The mixture A₃B₂C in a three-dimensional trap, with Coulomb forces

Three bosons A of mass 3, two bosons B of mass 1 and one particle C of mass 1 move in ℝ³, each with p²/2m + ½mx² (ħ = ω = 1). A pair at distance r has V = 1/r for AA, V = 2/r for AB, V = 1/r for AC, V = 4/r for BB and V = 2/r for BC. E is the ground-state energy.

Bounds, including those on the pairs' levels, are rounded outwards (lower ones down, upper ones up). The gap and its percentage come from the printed numbers.

The total mass is 9 + 2 + 1 = 12. Post's identity makes H − 3/2 a sum of pair terms ½wp² + ½kr² + V, with k = mm′/12 and w = (m + m′)²/(12mm′). Bazley's projection certifies their levels.
pair | number | k | w | √(wk) | first order | level ≥
AA | 3 | 3/4 | 1/3 | 0.5000 | 0.7500 + 1.3820 | 1.8278
AB | 6 | 1/4 | 4/9 | 0.3333 | 0.5000 + 1.9544 | 1.8005
AC | 3 | 1/4 | 4/9 | 0.3333 | 0.5000 + 0.9772 | 1.2539
BB | 1 | 1/12 | 1/3 | 0.16667 | 0.2500 + 3.1915 | 1.7978
BC | 2 | 1/12 | 1/3 | 0.16667 | 0.2500 + 1.5958 | 1.1885
So E ≥ 1.5 + 3 × 1.8278 + 6 × 1.8005 + 3 × 1.2539 + 1.7978 + 2 × 1.1885 = 25.7229.

The internal kinetic energy of A₃ and B₂ can be reshared, since any normalized mix of pᵢ − P/N, pⱼ − P′/N′ and two species' relative momentum is conjugate to r, with P and P′ their total momenta. A share s from N bosons of total mass M gives like pairs w = 4s/M, and n unlike pairs √w = Σ√(s(N − 1)²/Mn) + √((M + M′)²/12MM′n). A gives 0.77 (was 3/4) to AA, 0.15 (was 1/6) to AB and 0.08 (was 1/12) to AC; B gives 0.77 (was 3/4) to AB, 0.15 (was 1/6) to BB and 0.08 (was 1/12) to BC (0.70 s to optimize).
pair | w, rounded down | √(wk) | first order | level ≥
AA | 0.77 × 4/9 ≥ 0.34222 | 0.5066 | 0.7599 + 1.3729 | 1.8345
AB | [√(0.15 × 2/27) + √(0.77 × 1/12) + √(121/1296)]² ≥ 0.44126 | 0.3321 | 0.4982 + 1.9579 | 1.7994
AC | [√(0.08 × 4/27) + √(25/81)]² ≥ 0.44145 | 0.3322 | 0.4983 + 0.9789 | 1.2528
BB | 0.15 × 2 ≥ 0.30000 | 0.1581 | 0.2372 + 3.2767 | 1.7901
BC | [√(0.08 × 1/4) + √(3/16)]² ≥ 0.32997 | 0.1658 | 0.2487 + 1.5998 | 1.1877
Now E ≥ 1.5 + 3 × 1.8345 + 6 × 1.7994 + 3 × 1.2528 + 1.7901 + 2 × 1.1877 = 25.7238.

From above take exp(−½Σar²), with a = 0.403 for AA, 0.117 for AB, 0.148 for AC, −0.0515 for BB and −0.00567 for BC. A pair has ⟨r²⟩ = (3/2)R and ⟨1/r⟩ = 2/√(πR), where R is its resistance in a network of conductances a. Modes within A have stiffness 3 × 0.403 + 2 × 0.117 + 1 × 0.148 = 1.591 and within B have stiffness 3 × 0.117 − 2 × 0.0515 − 1 × 0.00567 = 0.24233. Energies are rounded up.
pair | R | (3/4)a(1/m + 1/m′) | (3/4)kR | ⟨V⟩ | all such pairs
AA | 2/1.591 ≈ 1.25707 | 0.2015 | 0.7072 | 1.0065 | 5.7456
AB | (2/3)/1.591 + (1/2)/0.24233 + 1/0.6904 ≈ 3.931 | 0.1170 | 0.7371 | 1.1383 | 11.9544
AC | (2/3)/1.591 + 1/0.43247 ≈ 2.7313 | 0.1480 | 0.5122 | 0.6828 | 4.0290
BB | 2/0.24233 ≈ 8.25321 | −0.0772 | 0.5159 | 1.5711 | 2.0098
BC | (1/2)/0.24233 + 1/0.26064 ≈ 5.900 | −0.0085 | 0.3688 | 0.9291 | 2.5788
With the centre of mass, E ≤ 27.8176.

So 25.7238 ≤ E ≤ 27.8176. The gap 2.0938 is 14% of the trial state's Σ|⟨V⟩| = 15.3, and resharing gained little. Gaussians of the unrounded widths overshoot the reshared levels by totals of 0.2501 for AA, 0.9611 for AB, 0.1903 for AC, 0.3242 for BB and 0.3043 for BC, leaving 0.0638 for the trial state's extra kinetic energy and rounding.

Scaling every V gives:
V for AB | A's share to AB | Post | reshared | upper
0.4/r | 0.137 | 13.391 | 13.396 | 13.627
8/r | 0.16 | 55.441 | 55.441 | 63.943